17 free fermions in a polyomino of 16 squares

· A B C ·
· D E F G
H I J K L
M N O P ·

A to P are unit squares. Spinless fermions fill the lowest 17 levels λₙ of the continuum −∇² in their union, which has hard walls. Bound each level and the total energy. How evenly do they spread?

Bounds are rounded outwards (lower ones down, upper ones up). Gaps and percentages come from the printed bounds.

With area 16, the Li–Yau bound on the sum is 2π×17²/16 ≥ 113.4. Cutting the region into rectangles, and freeing each side that isn't entirely wall, lowers every level. A rectangle's levels are π² times the sum of (half-waves/length)² along x and y:

piece | size | hard on | levels/π²
ABCDEFIJKNOP | 3×4 | bottom, top | 0 + (1/4)² = 1/16; (1/3)² + (1/4)² = 25/144; 0 + (1/2)² = 1/4; (1/3)² + (1/2)² = 13/36; (2/3)² + (1/4)² = 73/144; 0 + (3/4)² = 9/16; (1/3)² + (3/4)² = 97/144; (2/3)² + (1/2)² = 25/36; 0 + 1 = 1; (2/3)² + (3/4)² = 145/144; 1 + (1/4)² = 17/16; (1/3)² + 1 = 10/9; 1 + (1/2)² = 5/4; too high: (2/3)² + 1 = 13/9
GL | 1×2 | right, bottom, top | (1/2)² + (1/2)² = 1/2; (1/2)² + 1 = 5/4; too high: (1/2)² + (3/2)² = 5/2
HM | 1×2 | left, bottom, top | (1/2)² + (1/2)² = 1/2; (1/2)² + 1 = 5/4; too high: (1/2)² + (3/2)² = 5/2

Hard partitions raise every level:

piece | size | levels/π²
ABCDEFIJKNOP | 3×4 | (1/3)² + (1/4)² = 25/144; (1/3)² + (1/2)² = 13/36; (2/3)² + (1/4)² = 73/144; (1/3)² + (3/4)² = 97/144; (2/3)² + (1/2)² = 25/36; (2/3)² + (3/4)² = 145/144; 1 + (1/4)² = 17/16; (1/3)² + 1 = 10/9; 1 + (1/2)² = 5/4; (2/3)² + 1 = 13/9; 1 + (3/4)² = 25/16; (1/3)² + (5/4)² = 241/144; (4/3)² + (1/4)² = 265/144; 1 + 1 = 2; too high: (2/3)² + (5/4)² = 289/144
GL, HM | 1×2 | 1 + (1/2)² = 5/4; 1 + 1 = 2; too high: 1 + (3/2)² = 13/4

Crouzeix–Raviart levels μₙ on triangles of diameter at most h give 1/λₙ ≤ 1/μₙ + (0.1893h)² (Liu). This proves λ₂₁ ≥ 20.6, which lets the Lehmann–Goerisch method turn 20 piecewise polynomial Ritz functions into lower bounds. Level by level, there are four lower bounds and two upper ones:

n | ≥ cut | ≥ enclosing 5×4 box | ≥ Liu | ≥ Lehmann | ≤ Ritz | ≤ partitioned
1 | 0.61 | 1.01 | 1.38 | 1.39034 | 1.39035 | 1.72
2 | 1.71 | 2.19 | 3.06 | 3.08241 | 3.08243 | 3.57
3 | 2.46 | 2.86 | 3.58 | 3.60765 | 3.60766 | 5.01
4 | 3.56 | 4.04 | 5.00 | 5.03476 | 5.03478 | 6.65
5 | 4.93 | 4.16 | 6.25 | 6.29670 | 6.29671 | 6.86
6 | 4.93 | 5.94 | 6.72 | 6.77279 | 6.77281 | 9.94
7 | 5.00 | 6.02 | 7.69 | 7.75443 | 7.75445 | 10.49
8 | 5.55 | 6.93 | 9.27 | 9.38296 | 9.38300 | 10.97
9 | 6.64 | 7.13 | 10.42 | 10.52604 | 10.52609 | 12.34
10 | 6.85 | 8.78 | 10.80 | 10.90679 | 10.90683 | 12.34
11 | 9.86 | 9.10 | 11.19 | 11.32454 | 11.32460 | 12.34
12 | 9.93 | 10.26 | 12.40 | 12.55631 | 12.55638 | 14.26
13 | 10.48 | 10.48 | 13.59 | 13.77133 | 13.77142 | 15.43
14 | 10.96 | 11.44 | 14.91 | 15.13402 | 15.13417 | 16.52
15 | 12.33 | 11.86 | 15.28 | 15.50785 | 15.50808 | 18.17
16 | 12.33 | 12.33 | 16.07 | 16.29176 | 16.29243 | 19.74
17 | 12.33 | 13.42 | 16.60 | 16.84757 | 16.84806 | 19.74

Below, bracketing sums the cut and partitioned columns, and the finer Liu row and the last row sum theirs. The other rows are separate runs. Rows with a polynomial degree use Lehmann–Goerisch and Ritz, on meshes that are plain or graded towards the re-entrant corners. Liu's totals are compared with the last upper bound.

method | size | total ≥ | total ≤ | gap/upper | time
bracketing | 3 and 3 pieces | 120 | 197 | 39% | –
Liu, h = 0.50 | 366 edges | 141.2 | – | 15% | 0.1 s
Liu, h = 0.13 | 6072 edges | 164.2 | – | 1.2% | 1.1 s
degree 2 | 111 functions | no bound, as Ritz value 20 is 23.44 | 174.1 | – | 8 ms
degree 3 | 262 functions | 164.3 | 166.9 | 1.6% | 30 ms
degree 3, graded | 568 functions | 165.2 | 166.6 | 0.84% | 50 ms
degree 5, graded | 2496 functions | 166.1882 | 166.1903 | 0.0013% | 0.3 s

A uniform gas would have 1.06 particles per unit area. The trial determinant has these densities, uncertified:

   · 0.81 1.07 0.81    ·
   · 1.07 1.45 1.35 0.81
0.85 1.34 1.48 1.35 0.85
0.83 1.04 1.08 0.81    ·